Bound states of a waveguide link with two leads

· A B ·
← C D →

The lettered columns are 2 and 2 wide, and the rows, from the top, 2 and 3 high. Each arrow continues its row or column to infinity. With hard walls, bound the eigenvalues λₙ of −∇² below the continuum.

Bounds are rounded outwards (lower ones down, upper ones up). Gaps and binding energies come from the printed numbers.

The leads are 3 wide, so the continuum's edge is π²/9 = 1.096623. Cutting off the leads and separating these pieces, with Neumann conditions on all sides that aren't entirely wall, can only lower any level that lies below the edge:

piece | size | hard on | levels/π²
ABCD | 4×5 | bottom, top | 0 + (1/5)² = 1/25; (1/4)² + (1/5)² = 41/400; too high: 0 + (2/5)² = 4/25

With two values below 1/9, at most two levels lie there. Hard walls around ABCD (4×5, with 41/400) prove at least one.

Cut each lead off. A hard wall at the cut raises the levels. A Robin wall with the coefficient κ = √(t − ε), where t is that lead's threshold, can only lower any level that lies below the energy ε. With ε at the edge, finite elements (Lehmann–Goerisch from below, Ritz from above) bracket the count:

lead kept, in widths | Robin levels ≥ | hard levels ≤ | count | time
0 | 0.6226, 1.413 | 1.012, 2.197 | 1 | 0.1 s
1/2 | 0.7432, 1.229 | 0.7969, 1.699 | 1 | 0.2 s
3/2 | 0.7661, 1.141 | 0.7679, 1.284 | 1 | 0.2 s

Putting ε at the level gives the lower bound below, and trial tails that decay at the rate κ give the upper one. Binding is the edge minus the upper bound.

n | κ | lower | upper | binding/edge | gap/binding
1 | 0.574 | 0.767027 | 0.767035 | 30.1% | 0.0024%

So exactly one level lies below the edge. The maps give the trial probabilities in percent (uncertified).

n = 1, with 11% in the leads (rounding makes the sum 99%):
 9  9
35 35